Weighted clusters for a compass–Heisenberg-type model on the square lattice, K = −1, J = 0.1

Spins 1/2 with Pauli matrices σ = (X, Y, Z) sit on the infinite square lattice. Its 2D cell has three sites (A1 to A3), and A2(1,0) is A2 shifted by (1,0) cells. Each cell's six bonds are equivalent, with K = −1: x-bonds A1–A2, A1–A2(1,0); y-bonds A1–A3(0,1), A1–A3(1,1); z-bonds A2–A3, A2–A3(1,0).
H = Σ K σᵞᵢσᵞⱼ + J Σ σᵢ·σⱼ counts each bond once, with J = 0.1. Here γ is the bond's own axis. Bound the ground-state energy per site, e.

Bounds are rounded outwards (lower ones down, upper ones up), and a tiny safety margin can shift even round values. Unless stated otherwise, gaps and percentages come from the printed numbers.

Let k be the mean of ⟨σᵞσᵞ⟩ over the bonds and c that of ⟨σ·σ⟩ over the bonds. Then e = −2k + 0.2 c. A symmetry that permutes the bonds' axes permutes X, Y and Z with them, by a rotation that includes time reversal if the permutation is odd. One bond is diagonal in Bell states, with levels 0.7, 1.1, −0.9, −0.9. Term by term, e ≥ −2 × 0.9 = −1.8000.

Any state bounds e from above. These repeat a unit along the given cell vectors, perhaps with commuting or disjoint gates on top, so that interval arithmetic can evaluate them on the infinite lattice.
optimized unit | repeated by | e ≤
three unentangled spins | (1,0) (0,1) | −0.9216
three spins with 6 commuting gates exp(−iθSᶻSᶻ), one a bond, in local axes | (1,0) (0,1) | −0.9881
one 15-site cluster | (3,−1) (2,1) | −0.9863
one 15-site cluster joined by three 4-site and one 3-site gate | (3,−1) (2,1) | −1.0032

For Anderson's cluster bound, spread one cell's total couplings, −6 for k and 0.6 for c, over the matching terms in a cluster, to make an operator W. Averaged over its symmetry copies, ⟨W⟩ = 3e in the ground state, so e ≥ λ/3 for its lowest eigenvalue λ. The weights can be tuned, and other terms added with weights that cancel over equivalent places, since neither changes that average. These are six of 47 clusters tried with tuned weights, each the best trade-off of bound and simplicity in its size range, except V, picked as a weaker contrast:
I, a bond with two of its six neighbours: A1, A2, A3(1,0), A3(0,1)
II, A1 with its four neighbours and two further sites: A1, A2, A2(1,0), A3(0,1), A3(1,1), A2(0,1), A3(1,0)
III, A1 with its four neighbours and four further sites: A1, A2, A2(1,0), A3(0,1), A3(1,1), A1(1,0), A1(−1,0), A2(0,1), A3(1,0)
IV, a bond with its six neighbours and two further sites: A1, A2, A1(−1,0), A2(1,0), A3(1,0), A3(0,1), A3, A3(1,1), A1(0,−1), A2(0,1)
V, A1 with its four neighbours and six further sites: A1, A2, A2(1,0), A3(0,1), A3(1,1), A2(0,1), A3(1,0), A1(0,1), A1(0,−1), A1(1,−1), A1(−1,1)
VI, a bond with its six neighbours and four further sites: A1, A2, A1(−1,0), A2(1,0), A3(1,0), A3(0,1), A3, A3(1,1), A1(0,−1), A2(0,1), A1(1,0), A2(−1,0)

The table has certified lower bounds on e, with the number of free weights in brackets. The gap is from a row's best bound to the best trial state's energy, relative to that energy's magnitude, 1.0032.
cluster | sites | bonds | equal weights | tuned weights | added pair terms | added four-site terms | gap | seconds
I | 4 | 3 | −1.3594 | −1.2835 (2) | −1.2782 (5) | none free | 27% | 0.1
II | 7 | 8 | −1.2276 | −1.1603 (2) | −1.1101 (10) | −1.1099 (24) | 11% | 0.6
III | 9 | 12 | −1.1499 | −1.1310 (4) | −1.0876 (20) | not run | 8.4% | 0.6
IV | 10 | 13 | −1.1712 | −1.1263 (12) | −1.1015 (56) | not run | 9.8% | 14
V | 11 | 12 | −1.1936 | −1.1487 (4) | −1.0976 (31) | not run | 9.4% | 5
VI | 12 | 17 | −1.1349 | −1.1073 (16) | −1.0720 (84)* | not run | 6.9% | 48
A * marks a search that stopped early. On VI, tuned weights close 21% of the gap from −1.1349 and added pair terms 27%. The 9 sites of III beat the 11 of V by 0.01.

Number the sites of VI from 1 to 12. Each row's terms share its weight evenly.
for | terms | equal weight | mean in a ground state of that W | tuned weight
k | 1–2 | −6/17 | 0.681 | −0.9
k | 1–4, 2–3 | −12/17 | 0.740 | −0.91
k | 1–6, 2–5 | −12/17 | 0.462 | −1.04
k | 1–8, 2–7 | −12/17 | 0.473 | −1.03
k | 3–6, 4–5 | −12/17 | 0.430 | −0.71
k | 3–12, 4–11 | −12/17 | 0.773 | −0.29
k | 5–9, 6–10 | −12/17 | 0.772 | −0.5
k | 7–9, 8–10 | −12/17 | 0.736 | −0.36
k | 7–12, 8–11 | −12/17 | 0.540 | −0.26
c | 1–2 | 3/85 | 0.646 | 0.14
c | 1–4, 2–3 | 6/85 | 0.696 | 0.09
c | 1–6, 2–5 | 6/85 | 0.326 | 0.1
c | 1–8, 2–7 | 6/85 | 0.348 | 0.11
c | 3–6, 4–5 | 6/85 | 0.312 | 0.08
c | 3–12, 4–11 | 6/85 | 0.740 | 0.05
c | 5–9, 6–10 | 6/85 | 0.640 | 0
c | 7–9, 8–10 | 6/85 | 0.596 | 0
c | 7–12, 8–11 | 6/85 | 0.446 | 0.03
Equal weights let k be 0.430 on 3–6 but 0.773 on the equivalent 3–12. Tuning gives these two terms the weights −0.36 and −0.15, and both means become 0.603 in a mixture of the tuned W's lowest states. With these rounded weights, interval Cholesky factorization proves W ≥ −3.3220, so e ≥ −1.1074. The table's −1.1073 comes from a separate certificate, with the weights tuned to seven decimals.

That optimum still tells apart operators that the lattice makes equivalent. Added terms equalize the sets (a), (b) and (c) in turn, each the best of up to four tried, using 27 of the 68 further free weights.
set | added terms | mean just before its turn | weight
(a) | X₂X₄, X₁X₃ | 0.559 | 0.413
(a) | Y₁Y₃, Z₂Z₄ | 0.476 | −0.332
(a) | X₁X₁₁, X₂X₁₂ | 0.504 | −0.161
(a) | Y₁Y₁₁, Z₂Z₁₂ | 0.462 | −0.147
(a) | Y₅Y₇, Z₆Z₈ | 0.453 | −0.275
(a) | Y₆Y₈, Z₅Z₇ | 0.627 | 0.502
(b) | Y₁Y₂, Z₁Z₂ | −0.050 | −0.033
(b) | Y₁Y₄, Z₂Z₃ | −0.049 | 0.01
(b) | Y₂Y₃, Z₁Z₄ | −0.052 | 0.005
(b) | X₁X₆, X₂X₅ | −0.113 | −0.008
(b) | Y₂Y₅, Z₁Z₆ | 0.013 | 0.025
(b) | X₁X₈, X₂X₇ | −0.114 | 0.011
(b) | Y₂Y₇, Z₁Z₈ | 0.014 | 0.055
(b) | X₃X₆, X₄X₅ | −0.130 | −0.032
(b) | Y₄Y₅, Z₃Z₆ | 0.030 | 0.004
(b) | Y₃Y₁₂, Z₄Z₁₁ | −0.039 | −0.003
(b) | Y₄Y₁₁, Z₃Z₁₂ | −0.062 | −0.018
(b) | X₅X₉, X₆X₁₀ | 0.078 | 0.015
(b) | Y₆Y₁₀, Z₅Z₉ | −0.179 | 0.001
(b) | X₇X₉, X₈X₁₀ | 0.079 | 0.016
(b) | Y₈Y₁₀, Z₇Z₉ | −0.179 | −0.002
(b) | X₈X₁₁, X₇X₁₂ | −0.132 | −0.039
(b) | Y₇Y₁₂, Z₈Z₁₁ | 0.031 | −0.007
(c) | X₂X₁₀, X₁X₉ | −0.022 | 0
(c) | Y₁Y₉, Z₂Z₁₀ | 0.256 | 0.006
(c) | X₃X₉, X₄X₁₀ | −0.075 | −0.004
(c) | Y₃Y₉, Z₄Z₁₀ | 0.271 | 0.006
(c) | Y₅Y₆, Z₅Z₆ | 0.116 | −0.002
(c) | Y₅Y₈, Z₆Z₇ | 0.120 | −0.003
(c) | Y₆Y₇, Z₅Z₈ | 0.115 | −0.003
The 18 earlier weights are now −1.401, −1.255, −1.337, −1.363, −0.231, −0.136, −0.12, −0.065, −0.092, 0.192, 0.065, 0.118, 0.131, 0.034, 0.031, 0.014, 0.004, 0.011. With this rounding, W ≥ −3.2308, so e ≥ −1.0770, a gain of 0.0304. With unrounded weights, the three steps bring 92%, 7% and 2% of the gain (101% in all, owing to rounding). The table's −1.0720 comes from a separate certificate, with all 84 free weights tuned to seven decimals.

The best lower bound is the table's entry for VI with added pair terms, whose certificate isn't printed. So −1.0720 ≤ e ≤ −1.0032, which is 0.0816 to 0.1504 below the unentangled state's −0.9216. Diagonalizing 12 sites with periods (2,0) (1,−2) gives an uncertified −1.0942, which the lower bound rules out for the infinite lattice.
uncertified mean | optimum of cluster VI | best trial state | difference × coefficient in e
k | 0.5873 | 0.5412 | 0.0922
c | 0.5135 | 0.3960 | −0.0235
The last column adds up to 0.0687, which differs from cluster VI's gap of 0.0688 as its optimum's means are only approximate.

Retuning cluster IV, without added terms, at other values of J gives these bounds, beside its uncertified means:
J | e ≥ | k | c
−0.5 | −2.0082 | 0.58 | 0.86
−0.3 | −1.6750 | 0.60 | 0.81
−0.1 | −1.3728 | 0.62 | 0.69
0.3 | −0.9791 | 0.55 | 0.20
0.5 | −1.0001 | 0.33 | −0.33
0.9 | −1.7696 | −0.36 | −1.38
Used as a trial state at another J, the original ground state has energy e + (2c)(J − 0.1), which can't be below that row's bound. Since e ≤ −1.0032, J = 0.3 gives c ≥ (−0.9791 + 1.0032)/0.4 ≥ 0.060 and J = −0.5 gives c ≤ (−2.0082 + 1.0032)/(−1.2) ≤ 0.838.